Ising model on the kagome bilayer, with J₁, J₁′, W and h

The infinite kagome bilayer consists of the integer points (x, y, z) with z = 0 or 1, and x and y not both even, with metric R² = x² + xy + y² + z². Each site has a spin σ = ±1, and H = Σ J σᵢσⱼ + Σ W σᵢσⱼσₖ − Σ h σᵢ, counting each pair once, with couplings labelled by symmetry class. W acts on every image of the equilateral triangle (1,0,0), (0,1,0), (1,1,0) (2/3 per site).

class | R² | example | pairs per site
1 | 1 | (1,0,0) to (0,1,0), Δz = 0 | 2
1′ | 1 | (1,0,0) to (1,0,1), Δz = ±1 | 1/2

Bound the ground-state energy per site, E₀, for (J₁, J₁′, W, h) = (20, 3, −7, 6), (3, −2, −1, 4) and (−4, 2, −2, 1).

With spatial averages M = ⟨σ⟩, C = ⟨σᵢσⱼ⟩ and T = ⟨σᵢσⱼσₖ⟩, the energy per site is E = 2J₁C₁ + (1/2)J₁′C₁′ + (2/3)WT − hM. An inequality that holds in every state of a small cluster can be averaged over all the cluster's symmetry images. That makes it a linear constraint on these moments in any configuration, periodic or not. Below, a, b, c, … are the values on a cluster's sites, in order, and brackets give the classes of their pairs. Each step adds a constraint that the last optimum violates, and minimizes E again. The steps were picked from a wider search, with the final certificate known.

For (20, 3, −7, 6), E = −6M + 40C₁ + (3/2)C₁′ − (14/3)T. Term by term, E ≥ −313/6 at the moments (M, C₁, C₁′, T) = (1, −1, −1, 1).
On the pair a (1,0,0), b (0,1,0) [in class 1], L₁ = ⟨(1−a)(1−b)⟩ = 1 − 2M + C₁ ≥ 0. It was −2 at the last optimum; now linear programming gives E ≥ −277/6 at (0, −1, −1, 1).
On the equilateral triangle a (1,0,0), b (0,1,0), c (1,1,0) [all pairs in class 1], ⟨(a+b+c)²⟩ = 3 + 6C₁ ≥ 1, as the sum is odd, so L₂ = 1 + 3C₁ ≥ 0. It was −2; now E ≥ −43/2 at (1/3, −1/3, −1, 1).
On (1,0,0), (1,0,1) [in class 1′], L₃ = ⟨(1−a)(1−b)⟩ = 1 − 2M + C₁′ ≥ 0. It was −2/3; now E ≥ −41/2 at (1/3, −1/3, −1/3, 1).
On (1,0,0), (0,1,0), (1,1,0) [all pairs in class 1; abc in T], L₄ = ⟨(1−a)(1−b)(1−c)⟩ = 1 − 3M + 3C₁ − T ≥ 0. It was −2; now E ≥ −35/2 at (−1/3, −1/3, −1, 1).
On the sites of L₃, L₅ = ⟨(1+a)(1+b)⟩ = 1 + 2M + C₁′ ≥ 0. It was −2/3; now E ≥ −33/2 at (−1/3, −1/3, −1/3, 1).
The certificate is E + 33/2 = (31/3)L₂ + 3L₄ + (3/2)L₅ + (5/3)(1 − T), in which no term is negative. From above, a search of periodic cells suggests σ = +1 only at (1,1,0), (0,1,1), with periods (2,0,0), (0,2,0) (6-site cell). Per cell 8 of 12 and 2 of 3 pairs are antiparallel, which matches the optimum, so E₀ = −33/2.
Relative to the ordering energy (a uniformly random configuration’s energy minus this one’s), 33/2, the gap went 216%, 180%, 30%, 24%, 6.1%, 0, and dropping one constraint reopens it to 125% (L₂), 24% (L₄) or 6.1% (L₅). For general couplings the multipliers are (2J₁ − J₁′ − h)/3 on L₂, (J₁′ + h)/3 on L₄, J₁′/2 on L₅ and (−J₁′ − 2W − h)/3 on (1 − T). Varying h alone, the proof holds for −3 ≤ h ≤ 11. Above 11 the structure is beaten by σ = −1 only where y + z ≡ 0 mod 2 (6-site cell), with moments (0, −1/3, −1, 0).

For (3, −2, −1, 4), E = −4M + 6C₁ − C₁′ − (2/3)T. With L₁ to L₅, E ≥ −11/3 at (1/3, −1/3, 1, −1).
The certificate is E + 11/3 = (2/3)L₂ + (4/3)L₄ + (1 − C₁′) + (2/3)(1 + T). Take σ = −1 only where y ≡ 0 mod 2 (6-site cell). Per cell 8 of 12 and 0 of 3 pairs are antiparallel, which matches the optimum, so E₀ = −11/3.
Relative to the ordering energy, 11/3, dropping one constraint reopens the gap to 36% (L₂) or 36% (L₄). For general couplings the multipliers are (2J₁ − h)/3 on L₂, h/3 on L₄, −J₁′/2 on (1 − C₁′) and (2W + h)/3 on (1 + T). Varying h alone, the proof holds for 2 ≤ h ≤ 6. Below 2 the structure is beaten by σ = +1 only where y ≡ 0 mod 2 (6-site cell), with moments (−1/3, −1/3, 1, 1).

For (−4, 2, −2, 1), E = −M − 8C₁ + C₁′ − (4/3)T. With L₁ to L₅, E ≥ −31/3 at (0, 1, −1, 1).
On (1,0,0), (0,1,0), (1,1,0), add these lines, whose means follow the arrows:
  a + b + c → 3M
  −(ab + ac + bc) → −3C₁
  −3abc → −3T
Over 2³ states the least sum is −3, so L₆ = 1 + M − C₁ − T ≥ 0. It was −1; now E ≥ −28/3 at (1, 1, 1, 1).
The certificate is E + 28/3 = L₃ + L₆ + 7(1 − C₁) + (1/3)(1 − T). Take σ = +1 everywhere. Per cell 0 of 12 and 0 of 3 pairs are antiparallel, which matches the optimum, so E₀ = −28/3.
Relative to the ordering energy, 28/3, the gap went 11%, 0, and dropping one constraint reopens it to 21% (L₃) or 11% (L₆). As M = 1 + L₆ − (1 − C₁) − (1 − T), and M ≤ 1 always, any configuration within ε of E₀ has 1 − 3ε ≤ M ≤ 1.

The searches whose results were kept took 0.3 s.